A local average in the repulsive lattice gas on a three-dimensional net with coordination 6

The infinite net has sites A, B and C in each cell (x,y,z). The bonds are A–B, A–B(0,−1,0), A–B(0,−1,−1), A–C, A–C(0,0,−1), A–C(0,−1,−1), B–B(1,0,0), B–C(−1,0,0), C–C(1,0,0) and their translates, where a bare letter means cell 0. Each site holds n = 0 or 1 particles. The Boltzmann weight has a factor (1/3)^(nᵢnⱼ) for each bond. Bound ⟨nᵢ⟩ on site C, averaged over the lattice's symmetries, in any periodic Gibbs state.

Bounds are rounded outwards (lower ones down, upper ones up), and the gaps between them come from the printed numbers.

Averaging over lattice symmetries keeps a state Gibbs. In a Gibbs state any finite set of free sites has Boltzmann probabilities given its boundary (the Dobrushin–Lanford–Ruelle equations), but the boundary's distribution is unknown. So any quantity's average lies between its least and greatest conditional mean, and terms that average to zero by symmetry may be added to it first. The tables give these conditional means, with one boundary state for each distinct row of means, and in each ⟨X⟩ is the wanted average.

Let site 0 = B be free, with the boundary 1 = A, 2 = A(0,1,0), 3 = A(0,1,1), 4 = B(1,0,0), 5 = B(−1,0,0), 6 = C(−1,0,0). Take X = n₀ and Y = (n₄ + n₅ + n₆)/3. By symmetry ⟨X⟩ = ⟨Y⟩.
boundary | odds 0:1 | X | Y | X − (1/8)(X − Y) | X − (5/16)(X − Y)
000000 | 1:1 | 1/2 | 0 | 0.438 | 11/32
000001 | 3:1 | 1/4 | 1/3 | 0.260 | 0.276
000011 | 9:1 | 1/10 | 2/3 | 0.171 | 0.277
000111 | 27:1 | 1/28 | 1 | 0.156 | 0.337
001000 | 3:1 | 1/4 | 0 | 0.219 | 0.172
001001 | 9:1 | 1/10 | 1/3 | 0.129 | 0.173
001011 | 27:1 | 1/28 | 2/3 | 0.115 | 0.233
001111 | 81:1 | 1/82 | 1 | 0.136 | 0.321
011000 | 9:1 | 1/10 | 0 | 0.088 | 0.069
011001 | 27:1 | 1/28 | 1/3 | 0.073 | 0.129
011011 | 81:1 | 1/82 | 2/3 | 0.094 | 0.217
011111 | 243:1 | 1/244 | 1 | 0.129 | 0.315
111000 | 27:1 | 1/28 | 0 | 1/32 | 0.025
111001 | 81:1 | 1/82 | 1/3 | 0.052 | 0.113
111011 | 243:1 | 1/244 | 2/3 | 0.087 | 0.211
111111 | 729:1 | 1/730 | 1 | 0.126 | 0.313
X − (1/8)(X − Y) is least at 111000, so ⟨X⟩ ≥ 1/32. X − (5/16)(X − Y) is greatest at 000000, so ⟨X⟩ ≤ 11/32.

Using every such identity gives a linear program for the boundary states' probabilities. Each row below adds one set of free sites, which replaces any that it contains. Gaps are relative to |⟨nᵢ⟩|, which is 0.236 at the Monte Carlo estimate.
region added | unknowns | ⟨nᵢ⟩ ≥ | ⟨nᵢ⟩ ≤ | gap | time
each single site | 72 | 0.192 | 0.334 | 60% | 0.02 s
C(−1,0,0), B | 360 | 0.204 | 0.281 | 33% | 0.04 s
B, B(1,0,0) | 1,000 | 0.207 | 0.273 | 28% | 0.6 s
B(0,−1,0), A | 1,552 | 0.215 | 0.265 | 21% | 2 s
B, C, B(1,0,0) | 1,856 | 0.217 | 0.263 | 19% | 3 s
B, C, B(1,0,0), C(1,0,0) | 1,888 | 0.217 | 0.262 | 19% | 2 s

In row 2, the range is [0.004, 0.401] from one region and its own symmetries alone, [0.146, 0.316] with identities between single sites and [0.199, 0.283] with those between pairs. The largest shifts, in total variation, that each neighbour alone can cause in a site's distribution sum to as much as 6×1/4 = 1.50, so Dobrushin's criterion does not apply. With the weight (1/3)^(nᵢnⱼ) changed to w^(nᵢnⱼ), row 2 gives [0.130, 0.273] at w = 1/8, [0.160, 0.275] at w = 1/5, [0.258, 0.298] at w = 1/2 and [0.317, 0.333] at w = 2/3.